Four-photon Rabi model with a Kerr term: can a converged truncation be trusted?

A doublet (σz = ±1, σ₊ = σ₋† = |↑⟩⟨↓|) couples to an untruncated oscillator a. In units of a's quantum,
H = a†a + 1.5σz + 0.005a†²a² + 0.005(a⁴ + a†⁴)(σ₊ + σ₋).
Among the states that H connects to |2,↓⟩ (two quanta), the lowest level seems to settle when a few are kept. Is that plateau the sector's ground energy?

Bounds are rounded outwards (lower ones down, upper ones up).

a⁴σ₊ annihilates |2,↓⟩, and a†⁴σ₊ and a†⁴σ₋ alternately generate |2,↓⟩, |6,↑⟩, |10,↓⟩, |14,↑⟩, |18,↓⟩, …. In this chain d(n) = ⟨n|H|n⟩ and β(n) = ⟨n−1|H|n⟩², counting sites from 0.
|8j+2,↓⟩: d(2j) = (8j+2) − 1.5 + 0.005(8j+2)(8j+1) = 0.32j² + 8.12j + 0.51, β(2j) = 0.000025(8j+2)(8j+1)(8j)(8j−1).
|8j+6,↑⟩: d(2j+1) = (8j+6) + 1.5 + 0.005(8j+6)(8j+5) = 0.32j² + 8.44j + 7.65, β(2j+1) = 0.000025(8j+6)(8j+5)(8j+4)(8j+3).
Thus d = 0.51, 7.65, 8.95, 16.41, 18.03, 25.81, 27.75, 35.85, … and β = 0, 0.009, 0.126, 0.6006, 1.836, 4.389, 8.97, 16.443, ….

Cut after sites 1, 2, 3, 4, 6 and 8, the chain gives the upper bounds 0.50873972, 0.50873708, 0.50873707, 0.50873707, 0.50873707 and 0.50873707.

Further along, a flat wave of alternating sign has about this energy:
n | (d(n) + d(n+1))/2 | β(n+1) | β(n+2) | mean d minus both √β
2 | 12.68 | 0.6006 | 1.836 | 10.6
4 | 21.92 | 4.389 | 8.97 | 16.8
10 | 53.48 | 97.911 | 138.18 | 31.8
20 | 118.88 | 1274.133 | 1533.114 | 44.0
40 | 297.68 | 18304.737 | 20151.222 | 20.4
100 | 1218.08 | 669279.429 | 696148.266 | −434
200 | 4032.08 | 10472310.849 | 10682144.406 | −2472

Far out, d grows as 0.32j² and √β as 0.32j². Put the amplitudes 1, −1, … on the 4 sites from n = 2j, which have three links between them. The energy is (Σd − 2Σ√β)/4:
j | Σd | Σ√β ≥ | energy ≤
5 | 237.52 | 35.42 | 41.7
25 | 1693.52 | 652.22 | 97.3
50 | 4953.52 | 2503.22 | −13.2
100 | 16273.52 | 9805.22 | −834.2
500 | 337233.52 | 241021.22 | −36202.2
Its leading term is (0.32 − 6·0.32/4)j² ≈ −0.160j², which tends to −∞. So H has no lower bound in this sector, and 0.50873707 is not a ground-state energy.

Longer cuts give 0.50873707 after site 42, −66.43 after site 70 and −860 after site 140.